Choosing N-representability conditions beyond P, Q and G: 7 electrons in 6 orbitals of the vinoxy radical with its H4–C1–C2–O dihedral at 120°

The vinoxy radical (C₂H₃O, SMILES [CH2]C=O, with its heavy atoms numbered from the left), turned about its C1–C2 bond so that the dihedral H4–C1–C2–O is 120° (from 0°). Bond lengths in Å: C1–C2 1.41; C2–O 1.23. We keep 7 electrons in 6 localized ROHF/def2-SVP orbitals of the doublet, and freeze the other 16. Filled in the mean field: 1 = σ(C1–C2), 2 = π(C2–O), 3 = p(O). Half filled: 4 = p(C1). Empty: 5 = π*(C2–O), 6 = σ*(C1–C2).

H = Σ h_pq E_pq + ½ Σ (pq|rs)(E_pq E_rs − δ_qr E_ps), where E_pq = a_p†a_q + b_p†b_q, and a and b annihilate up and down electrons. Our bounds are for this finite model, defined by these rounded integrals, with h_pq = h_qp, (pq|rs) = (qp|rs) = (rs|pq) and all others zero. Repulsion integrals under 10 were replaced by their mean field. All energies are in millihartree.
h11 = −3413, h22 = −3186, h33 = −3242, h44 = −2335, h55 = −2773, h66 = −2265, h12 = −1, h13 = 82, h14 = −50, h16 = 153, h23 = 2, h24 = 71, h25 = 168, h34 = −35, h36 = 42, h45 = −150, h46 = −2, h56 = −3
(11|11) = 759, (11|22) = 360, (11|33) = 306, (11|44) = 482, (11|55) = 458, (11|66) = 668, (22|22) = 573, (22|33) = 578, (22|44) = 263, (22|55) = 513, (22|66) = 369, (33|33) = 755, (33|44) = 245, (33|55) = 480, (33|66) = 324, (44|44) = 523, (44|55) = 310, (44|66) = 469, (55|55) = 550, (55|66) = 464, (66|66) = 646
(12|12) = 12, (14|14) = 41, (15|15) = 25, (16|16) = 147, (23|23) = 26, (24|24) = 13, (25|25) = 148, (35|35) = 13, (36|36) = 16, (45|45) = 21, (46|46) = 27, (56|56) = 28
(11|13) = 17, (11|24) = 31, (11|25) = 94, (11|34) = −10, (11|36) = 36, (11|45) = −11, (22|13) = −13, (22|14) = 11, (22|16) = −66, (22|24) = −41, (22|25) = −86, (22|34) = 18, (22|36) = −30, (22|45) = 51, (33|13) = −16, (33|14) = 14, (33|16) = −47, (33|24) = −55, (33|25) = −153, (33|34) = 30, (33|36) = −63, (33|45) = 53, (44|13) = 15, (44|16) = 87, (44|24) = 28, (44|25) = 30, (44|34) = −11, (44|36) = 24, (44|45) = −49, (55|16) = −91, (55|24) = −15, (55|25) = 14, (55|45) = 39, (66|13) = 12, (66|16) = −11, (66|24) = 25, (66|25) = 86, (66|36) = 32, (66|45) = −13
(12|14) = 11, (12|15) = 15, (12|56) = −16, (13|16) = 14, (14|46) = 27, (14|56) = −14, (15|26) = −13, (15|56) = −23, (16|25) = −34, (16|45) = −34, (23|35) = −17, (24|25) = 35, (24|36) = 10, (24|45) = −10, (25|34) = −12, (25|36) = 35, (25|45) = −14, (26|56) = 13

How cheaply can we bound the energy E of the lowest doublet to within 0.4? The variational 2-RDM (two-electron reduced density matrix) lower bound, or bootstrap, is a semidefinite program. Its unknowns are the one- and two-body moments (expectation values), and it minimizes ⟨H⟩ under conditions that the true state meets. The moments that it finds, the minimizer, need not be those of any state. They can be taken real, and averaged over spin rotations. For an open shell, averaging over rotations makes the program smaller but the bound weaker. We start with the sum rules ⟨N⟩ = 7, ⟨E_pq N⟩ = 7⟨E_pq⟩ and ⟨S²⟩ = ¾, and with ⟨O†O⟩ ≥ 0 for every O that removes two electrons (the P condition), adds two (Q) or moves one (G). At each step we try further conditions, going on to larger ones, up to a limit, if none gains much. We shortlist them by their results, and from that list keep the cheapest that meets the target, or else the cheapest that gains at least two thirds as much as the best.

For orbital 1, say, α1 = a1†a1, β1 = b1†b1, α1′ = 1 − α1, n1 = E11, m1 = 2 − n1, q1 = n1 − 1, S1 is its spin, and z1, s1 and d1 project on zero, single and double occupation. A configuration lists the number of electrons in each orbital. The upper bound comes from a trial state, here the lowest doublet eigenvector, at −13149.527. Its main configurations, with their weights rounded down, are 222100 95.3%, 202120 2.7%, 212110 0.45%, 022102 0.39%, 202210 0.29%, 211111 0.14%. Numbers are computed in floating point unless they are called proved. Proved bounds are rounded outwards. Unproved energies and gains can be off by 1 in their last digit, as we round them so that they add up. Working uses the printed numbers, an expectation value given without working uses the unrounded moments, and a 0 may be a small number rounded.

Step 1. P, Q and G give −13157.872, which leaves a gap of 8.345. We show a few of the moments, rounded, in units of 10⁻⁴. We mostly pick ones that differ a lot from the trial state's, or that a test below depends on.
moment | meaning | trial state | minimizer
d6 | σ*(C1–C2) doubly occupied | 42 | 71
z2 | π(C2–O) empty | 308 | 336
m1n5 | holes in σ(C1–C2) times electrons in π*(C2–O) | 33 | 209
m2n5 | holes in π(C2–O) times electrons in π*(C2–O) | 1257 | 1413
S2·S4 | spin correlation of π(C2–O) and p(C1) | 8 | 87
S4·S5 | spin correlation of p(C1) and π*(C2–O) | −35 | −97
E61² | a pair from σ(C1–C2) to σ*(C1–C2) | −1275 | −1496
Against the trial state, the minimizer changes the terms of H that move no electrons by +11.14. Among the others, it saves most on moving an electron from σ(C1–C2) to σ*(C1–C2) (−3.33), then a pair from σ(C1–C2) to σ*(C1–C2) (−3.25), then two electrons from π(C2–O) and p(O) to π*(C2–O) and σ*(C1–C2) (−2.81).

Erdahl's T1 condition is ⟨O†O + OO†⟩ ≥ 0 for any sum O of products of three annihilators. The three-body terms cancel. T2 is like T1, but for products of a creator followed by two annihilators. The negative eigenvalues of the whole T1 matrix, over spin orbitals, add up to −1289 in those units, with most weight on products of the orbitals 245 (16%), 156 (13%), 146 (9%) and 126 (8%). Those of T2 add up to −6413, led by 2†16 (5%), 5†16 (5%), 2†24 (5%) and 5†25 (4%).

To find the numbered tests, we scan thousands of simple inequalities at the minimizer, and pick a few that it breaks, favouring short ones with a large estimated gain. For contrast, we sometimes add one that it meets.

(1) The spin of p(C1) can couple to π(C2–O) only while that holds one electron, and S2·S4 is −¾ in a singlet and ¼ in a triplet. So S2·S4 ≤ ¼ s2.
⟨¼ s2 − S2·S4⟩ = ¼(107) − 87 ≈ −60, which is impossible. The trial state gives 15.6.

(2) An odd number of electrons in π(C2–O), p(C1) and π*(C2–O) leaves a net spin. With Y = m2 − q4 − n5 and T = S2 − S4 − S5 − 2 S6, Y + 2Tz is odd, so its square is at least 1, and averaging over rotations gives 3Y² + 4T² ≥ 3.
⟨Y²⟩ = ⟨1 + m2 + n5 + 2 z2 − s4 + 2 d5 − 2 m2q4 − 2 m2n5 + 2 q4n5⟩ = 10000 + 779 + 791 + 2(336) − 9889 + 2(346) − 2(136) − 2(1413) + 2(77) = 101
⟨T²⟩ = ⟨¾ s2 + ¾ s4 + ¾ s5 + 3 s6 − 2 S2·S4 − 2 S2·S5 − 4 S2·S6 + 2 S4·S5 + 4 S4·S6 + 4 S5·S6⟩ = ¾(107) + ¾(9889) + ¾(99) + 3(28) − 2(87) − 2(−25) − 4(6) + 2(−97) + 4(−11) + 4(−12) ≈ 7221
⟨3Y² + 4T² − 3⟩ = 3(101) + 4(7221) − 30000 = −813, which is impossible. The trial state gives 743. Mixing in 813/1556 ≈ 52% of the trial state would repair it, so alone it can close at most that much of the gap.

Braces limit O to some orbitals. Three sets in braces give the orbitals for each of O's three factors. Doublet or quartet limits O to that spin. We can ask that a few orbitals have a positive reduced density matrix, with only the electron numbers and spins that the other orbitals can complete. Its higher moments are new unknowns, shared with any other condition on those orbitals.
A condition's cost is its number of Lagrange multipliers: one for an equation or inequality, and r(r + 1)/2 for each spin block with r rows, which makes 2034 for P, Q and G. Its least eigenvalue is that of its matrix at the current minimizer, in the moments' units, with a row for each distinct product of operators. Its gain is the rise in the bound when we add it and solve again. A density matrix has a row for each allowed state. Higher moments are chosen to make the least eigenvalue as large as possible, even where kept conditions share them.
To search for good orbitals for a type of condition, we estimate the gains of many choices, solve with up to three of the most promising, and list the best. Other candidates may just take the orbitals of a numbered test. In all we solve with 26 conditions, and list 11.
condition | cost | least eigenvalue | gain
(2) alone | 1 | – | 0.088
T1 on {1,6} | 3 | −2.9 | 0.034
quartet T2 on {3,6} | 3 | −6.9 | 0.077
density matrix of {2,4} | 15 | −37 | 0.184
doublet T1 on {4}{2,5}{2,4,5} | 21 | −95 | 0.601
(1) for every choice of orbitals | 30 | – | 0.290
T1 on {6}{1,6}{3,4,6} | 31 | −16 | 0.722
quartet T2 on {1,4,6} | 45 | −24 | 0.773
density matrix of {1,4,6} | 104 | −3.1 | 1.703
T1 on {1,4,5,6} | 220 | −31 | 1.551
T2 on {1,4,6}†{1,4}{1,6} | 276 | −43 | 1.441
We keep the density matrix of {1,4,6}, and the gap falls to 6.642.

Step 2.
moment | meaning | trial state | minimizer
d6 | σ*(C1–C2) doubly occupied | 42 | 58
S2·S4 | spin correlation of π(C2–O) and p(C1) | 8 | 85
S3·S6 | spin correlation of p(O) and σ*(C1–C2) | −13 | −37
S4·S5 | spin correlation of p(C1) and π*(C2–O) | −35 | −116
E52E63 | electrons from π(C2–O) to π*(C2–O) and from p(O) to σ*(C1–C2) | −729 | −1183

The negative eigenvalues of T1 add up to −1130, led by 245 (19%), 156 (13%), 126 (9%) and 125 (5%). Those of T2 add up to −5450, led by 2†24 (5%), 5†25 (5%), 4†25 (5%) and 5†45 (5%).

(3) While σ*(C1–C2) holds one electron, the other orbitals have spin 0 or 1, to make ½ in all. Then S6·S = ½(S² + S6² − (S − S6)²) is ¾ or −¼. So S6·S ≥ −¼ s6.
⟨S6·S⟩ = ⟨¾ s6 + S1·S6 + S2·S6 + S3·S6 + S4·S6 + S5·S6⟩ = ¾(42) + (−13) + 2 + (−37) + (−7) + (−12) = −35.5
⟨¼ s6 + S6·S⟩ = ¼(42) + (−35.5) = −25, which is impossible. The trial state gives 20.4. So alone it can close at most 25/45.4 ≈ 55% of the gap.

(4) Let T = S1 + S2, the spin of σ(C1–C2) and π(C2–O), and R = S − T. They must couple to spin ½, so T·S = ½(S² + T² − R²) is 0 if T² = 0, and otherwise has these ranges: T² = ¾, −¼ to ¾; T² = 2, −½ to 1. So T² − T·S ≥ 0.
⟨T·R⟩ = ⟨S1·S3 + S1·S4 + S1·S5 + S1·S6 + S2·S3 + S2·S4 + S2·S5 + S2·S6⟩ = 13 + (−11) + 16 + (−13) + 3 + 85 + (−24) + 2 = 71
With T·S = T² + T·R, ⟨T² − T·S⟩ = ⟨−T·R⟩ = −71, which is impossible. The trial state gives 25.5. So alone it can close at most 71/96.5 ≈ 74% of the gap.

We solve with 17 conditions, and list 10.
condition | cost | least eigenvalue | gain
(4) alone | 1 | – | 0.143
(3) alone | 1 | – | 0.173
(3) for every choice of orbitals | 6 | – | 0.216
(4) for every choice of orbitals | 15 | – | 0.143
T1 on {2,4,5} | 37 | −97 | 0.605
quartet T2 on {2,4,5} | 45 | −53 | 0.389
density matrix of {2,4,5} | 104 | −12 | 1.122
density matrices of {1,5,6} and {2,4,5} | 208 | −12 | 1.823
T1 on {1,4,5,6} | 220 | −19 | 0.439
doublet T1 on {1,5}{1,3,5}{2,3,6} | 253 | −27 | 0.832
We keep the density matrices of {1,5,6} and {2,4,5}, and the gap falls to 4.819.

Step 3.
moment | meaning | trial state | minimizer
d6 | σ*(C1–C2) doubly occupied | 42 | 55
m3 | holes in p(O) | 27 | 96
q4 | excess electrons in p(C1) | 36 | 94
S3·S6 | spin correlation of p(O) and σ*(C1–C2) | −13 | −34
E52E63 | electrons from π(C2–O) to π*(C2–O) and from p(O) to σ*(C1–C2) | −729 | −1120

The negative eigenvalues of T1 add up to −562, led by 126 (20%), 156 (16%), 146 (7%) and 256 (6%). Those of T2 add up to −2842, led by 5†16 (6%), 6†56 (5%), 6†26 (4%) and 1†15 (4%).

(5) An orbital that is empty or doubly occupied acts as a spin ½ (Anderson's pseudospin), which adding a pair flips. W = ¼[(n1 − 1)(n3 − 1) + (E13² + E31²)] is a product of the pseudospins of σ(C1–C2) and p(O). It is ¼ or −¾ if neither is singly occupied, and otherwise 0. So W ≤ ¼(1 − s3).
⟨¼(1 − s3) − W⟩ = ⟨¼ m1 + ½ z3 − ¼ m1m3 − ½ E31²⟩ = ¼(160) + ½(6) − ¼(73) − ½(24) = 12.75, so it holds. The trial state gives 25.2.

(6) This tests the amplitude for moving two electrons from σ(C1–C2) and π*(C2–O) to π(C2–O) and σ*(C1–C2) with the T2 operators u = b6†a1a6, v = b3†a1a3, w = b1†a1a3 and x = b5†a2a6, writing (u,v) for ⟨u†v + vu†⟩.
(u,u) = ⟨α1α6β6′ + α1′α6′β6⟩ = ⟨½ n6 − d6 + ⅔ S1·S6⟩ = ½(153) − 55 + ⅔(−13) ≈ 12.8
(v,v) = ⟨α1α3β3′ + α1′α3′β3⟩ = ⟨½ m3 − z3 + ⅔ S1·S3⟩ = ½(96) − 6 + ⅔(12) = 50
(w,w) = ⟨α1β1′α3 + α1′β1α3′⟩ = ⟨½ m1 − z1 + ⅔ S1·S3⟩ = ½(160) − 58 + ⅔(12) = 30
(x,x) = ⟨α2β5′α6 + α2′β5α6′⟩ = ⟨½ n6 + ¼ m2n5 − ¼ m2n6 − ¼ n5n6 + ⅓ S2·S5 + ⅓ S2·S6 + ⅓ S5·S6⟩ = ½(153) + ¼(1325) − ¼(94) − ¼(127) + ⅓(−32) + ⅓(−1) + ⅓(−11) ≈ 338
(u,v) = ⟨−a3†b6†b3a6⟩ = ⟨⅔ S3·S6⟩ = ⅔(−34) ≈ −22.7
(u,w) = ⟨−a3†b6†b1a6⟩ = ⟨−⅙ E31n6 − ⅓ E61E36⟩ = −⅙(−13) − ⅓(−14) ≈ 6.8
(u,x) = ⟨−a2†b6†b5a1⟩ = ⟨−⅓ E21E65 − ⅙ E61E25⟩ = −⅓(244) − ⅙(−77) = −68.5
(v,w) = ⟨−b3†b1 + b3†b1α1′ + b3†b1α3′⟩ = ⟨−½ E31 + ½ m3E31 + ½ E31m1⟩ = −½(−23) + ½(−5) + ½(−4) = 7
(v,x) = 0
(w,x) = 0
For O = 7u + 3v − 2w + x, (O,O) = 49(12.8) + 9(50) + 4(30) + 338 + 42(−22.7) − 28(6.8) + 14(−68.5) − 12(7) + 6(0) − 4(0) ≈ −652, which is impossible. The trial state gives 557. So alone it can close at most 652/1209 ≈ 54% of the gap.

T2′ extends T2 by letting each of its two squares add its own single annihilators, on any of the same orbitals, to O.
We solve with 24 conditions, and list 12. From a long list like this one we also drop some at random, but never the best of all.
condition | cost | least eigenvalue | gain
(6) alone | 1 | – | 0.272
(6) with any coefficients | 10 | −11 | 0.296
quartet T2 on {1,3,6} | 45 | −5.8 | 0.091
density matrix of {1,3,6} | 104 | −0.88 | 0.337
density matrices of {1,3,5} and {1,3,6} | 208 | −0.91 | 0.444
T1 on {1,2,5,6} | 220 | −17 | 0.324
doublet T1 on {1,2}{5,6}{1,3,4} | 253 | −26 | 0.412
density matrices of {1,3,5}, {1,3,6} and {1,4,5} | 312 | −1.1 | 0.508
density matrix of {1,3,4,6} | 846 | −0.50 | 1.394
T1 on {1,2,3,5,6} | 875 | −27 | 1.237
T2′ on {1,2,3,6}†{1,3}{3,5,6} | 1695 | −25 | 0.994
doublet T1 on {1,3,6}{1,2,5,6}{2,3,4,5,6} | 1711 | −33 | 1.524
We keep the density matrix of {1,3,4,6}, and the gap falls to 3.425.

Step 4.
moment | meaning | trial state | minimizer
m1m2 | holes in σ(C1–C2) times holes in π(C2–O) | 19 | 112
m1n5 | holes in σ(C1–C2) times electrons in π*(C2–O) | 33 | 137
m2n6 | holes in π(C2–O) times electrons in σ*(C1–C2) | 39 | 106
E21E65 | electrons from σ(C1–C2) to π(C2–O) and from π*(C2–O) to σ*(C1–C2) | 158 | 256
E61E54 | electrons from σ(C1–C2) to σ*(C1–C2) and from p(C1) to π*(C2–O) | 408 | 706
Against the trial state, the minimizer changes the terms of H that move no electrons by +5.27. Among the others, it saves most on moving two electrons from σ(C1–C2) and p(C1) to π*(C2–O) and σ*(C1–C2) (−2.02), then two electrons from σ(C1–C2) and π(C2–O) to π*(C2–O) and σ*(C1–C2) (−1.08), then two electrons from π(C2–O) and p(O) to π*(C2–O) and σ*(C1–C2) (−0.96).

The negative eigenvalues of T1 add up to −498, led by 126 (16%), 156 (12%), 256 (12%) and 125 (9%). Those of T2 add up to −2458, led by 5†16 (4%), 2†15 (4%), 5†26 (4%) and 1†15 (4%).

(7) This tests the amplitude for moving two electrons from σ(C1–C2) and π*(C2–O) to π(C2–O) and σ*(C1–C2) with the T1 operators u = a1b2a6, v = a1b1a5, w = a1a3b5 and x = a2a3b6.
(u,u) = ⟨α1β2α6 + α1′β2′α6′⟩ = ⟨½ n6 + ¼ m1m2 − ¼ m1n6 − ¼ m2n6 − ⅓ S1·S2 + ⅓ S1·S6 − ⅓ S2·S6⟩ = 13
(v,v) = ⟨α1β1α5 + α1′β1′α5′⟩ = ⟨½ n5 + z1 − ½ m1n5⟩ = 350
(w,w) = ⟨α1α3β5 + α1′α3′β5′⟩ = ⟨½ n5 + ¼ m1m3 − ¼ m1n5 − ¼ m3n5 + ⅓ S1·S3 − ⅓ S1·S5 − ⅓ S3·S5⟩ = 326
(x,x) = ⟨α2α3β6 + α2′α3′β6′⟩ = ⟨½ n6 + ¼ m2m3 − ¼ m2n6 − ¼ m3n6 + ⅓ S2·S3 − ⅓ S2·S6 − ⅓ S3·S6⟩ = 52
(u,v) = ⟨a6†b2†b1a5⟩ = ⟨⅓ E21E65 + ⅙ E61E25⟩ = 73
(u,w) = ⟨−a6†b2†b5a3⟩ = ⟨−⅙ E23E65 − ⅓ E63E25⟩ = −50
(u,x) = 0
(v,w) = ⟨−a3†b5†b1a5⟩ = ⟨−⅙ E31n5 − ⅓ E51E35⟩ = −8
(v,x) = 0
(w,x) = ⟨a2†b6†b5a1⟩ = ⟨⅓ E21E65 + ⅙ E61E25⟩ = 73
For O = 5u − v + w − x, (O,O) = 25(13) + 350 + 326 + 52 − 10(73) + 10(−50) − 10(0) − 2(−8) + 2(0) − 2(73) = −307, which is impossible. The trial state gives 259.

We solve with 17 conditions, and list 11.
condition | cost | least eigenvalue | gain
(7) with any coefficients | 10 | −11 | 0.135
T1 on {1,2}{5,6}{1,2,3} | 157 | −19 | 0.161
density matrices of {1,2,3}, {1,2,4}, {1,4,5} and {2,5,6} | 416 | −1.2 | 0.158
T1 on {2,5}{1,2,5,6}{1,4,5,6} | 510 | −26 | 0.533
T1 on {1,2,4,5,6} | 875 | −29 | 0.722
quartet T2 on {1,2,4,5,6} | 1275 | −26 | 0.602
density matrices of {1,2,5,6} and {1,4,5,6} | 1692 | −0.77 | 2.138
doublet T1 on {1,3,6}{1,2,5,6}{2,3,4,5,6} | 1711 | −33 | 0.833
doublet T1 on {1,2,5}{2,3,5,6}{1,3,4,5,6} | 1711 | −33 | 0.883
all of T1 | 2695 | −36 | 1.277
T2 on {1,2,3,4,5,6}†{1,2,5}{2,5,6} | 4236 | −36 | 0.720
We keep the density matrices of {1,2,5,6} and {1,4,5,6}, and the gap falls to 1.287.

Step 5.
moment | meaning | trial state | minimizer
m3 | holes in p(O) | 27 | 56
n5 | electrons in π*(C2–O) | 685 | 723
m3n5 | holes in p(O) times electrons in π*(C2–O) | 28 | 68
E51E62 | electrons from σ(C1–C2) to π*(C2–O) and from π(C2–O) to σ*(C1–C2) | 188 | 301
E52E63 | electrons from π(C2–O) to π*(C2–O) and from p(O) to σ*(C1–C2) | −729 | −810

The negative eigenvalues of T1 add up to −144, led by 126 (17%), 256 (12%), 245 (9%) and 146 (8%). Those of T2 add up to −527, led by 2†24 (5%), 4†25 (5%), 2†25 (4%) and 5†16 (4%).

We solve with 8 conditions, and list 5.
condition | cost | least eigenvalue | gain
density matrices of {1,2,3}, {1,2,4}, {1,3,5} and {2,3,4} | 416 | −0.14 | 0.005
density matrix of {1,2,4,5} | 846 | −0.22 | 0.311
T1 on {1,3,6}{1,4,6}{1,2,5,6} | 1039 | −8.6 | 0.086
all of T1 | 2695 | −15 | 0.166
T2′ on {1,4,5,6}†{1,3}{1,2,3,4,5,6} | 4944 | −11 | 0.436
We keep the density matrix of {1,2,4,5}, and the gap falls to 0.976.

Step 6.
moment | meaning | trial state | minimizer
m3 | holes in p(O) | 27 | 48
s4 | p(C1) singly occupied | 9938 | 9920
m3n5 | holes in p(O) times electrons in π*(C2–O) | 28 | 56
E51E62 | electrons from σ(C1–C2) to π*(C2–O) and from π(C2–O) to σ*(C1–C2) | 188 | 254
E52E63 | electrons from π(C2–O) to π*(C2–O) and from p(O) to σ*(C1–C2) | −729 | −791

The negative eigenvalues of T1 add up to −109, led by 126 (19%), 256 (11%), 445 (10%) and 156 (9%). Those of T2 add up to −355, led by 2†35 (5%), 6†26 (4%), 4†25 (4%) and 2†44 (4%).

We solve with 5 conditions, and list 4.
condition | cost | least eigenvalue | gain
density matrices of {1,2,3}, {1,3,5}, {2,3,4} and {2,3,5} | 416 | −0.05 | 0.002
density matrix of {2,4,5,6} | 846 | −0.37 | 0.132
doublet T1 | 2485 | −16 | 0.102
T2′ on {1,4,5,6}†{1,3}{1,2,3,4,5,6} | 4944 | −9.3 | 0.371
We keep T2′ on {1,4,5,6}†{1,3}{1,2,3,4,5,6}, and the gap falls to 0.605.

Step 7.
moment | meaning | trial state | minimizer
m3 | holes in p(O) | 27 | 41
s4 | p(C1) singly occupied | 9938 | 9928
m3n5 | holes in p(O) times electrons in π*(C2–O) | 28 | 46
E52E63 | electrons from π(C2–O) to π*(C2–O) and from p(O) to σ*(C1–C2) | −729 | −767
E61E52 | electrons from σ(C1–C2) to σ*(C1–C2) and from π(C2–O) to π*(C2–O) | 450 | 485
Against the trial state, the minimizer changes the terms of H that move no electrons by +1.50. Among the others, it saves most on moving two electrons from π(C2–O) and p(O) to π*(C2–O) and σ*(C1–C2) (−0.27), then two electrons from σ(C1–C2) and π(C2–O) to π*(C2–O) and σ*(C1–C2) (−0.23), then an electron from p(C1) to π*(C2–O) (−0.17).

The negative eigenvalues of T1 add up to −51, led by 126 (11%), 255 (9%), 245 (9%) and 256 (8%). Those of T2 add up to −200, led by 2†25 (7%), 2†35 (6%), 4†25 (5%) and 2†16 (4%).

We solve with 8 conditions, and list 7.
condition | cost | least eigenvalue | gain
density matrices of {1,2,3}, {1,3,5}, {2,3,4} and {2,3,5} | 416 | 0.01 | 0.000
density matrix of {2,4,5,6} | 846 | −0.09 | 0.118
density matrix of {2,3,4,5} | 846 | −0.21 | 0.102
doublet T1 | 2485 | −6.7 | 0.051
all of T1 | 2695 | −6.7 | 0.051
T2′ on {1,2,3,5,6} | 10455 | −2.1 | 0.008
all of T2′ | 30201 | −22 | 0.472
We keep all of T2′, and the gap falls to 0.133.

These seven additions cost 38841, and meet the target. Leaving out each addition in turn would lose 0.000, 0.000, 0.003, 0.032, 0.017, 0.000 and 0.472. So T2′ on {1,4,5,6}†{1,3}{1,2,3,4,5,6}, the costliest that the target can spare, could now be dropped, which would save 4944 and leave a gap of 0.133. For comparison, P, Q and G would leave 2.805 with all of T1 at a cost of 2695, or 0.174 with all of T2′ at a cost of 30201.

For the member of the multiplet with Sz = S, which S₊ annihilates, instead of the average over rotations, P, Q and G alone would cost 5772 and leave an energy gap of 3.703.

For the conditions that we kept, the Lagrange multipliers write H as a constant plus terms with nonnegative expectation values (a sum-of-squares certificate, too long to print). Rounding them and the trial state, checking in exact arithmetic and rounding the result outwards proves −13149.661 ≤ E ≤ −13149.527.
Evaluating the certificate in the trial state shows where the remaining gap is, rounded so as to add up: 0.008 in Q, 0.012 in G, 0.002 in the density matrix of {1,3,4,6}, 0.008 in the density matrices of {1,2,5,6} and {1,4,5,6}, 0.007 in the density matrix of {1,2,4,5} and 0.096 in all of T2′. The other conditions have under 0.001 each.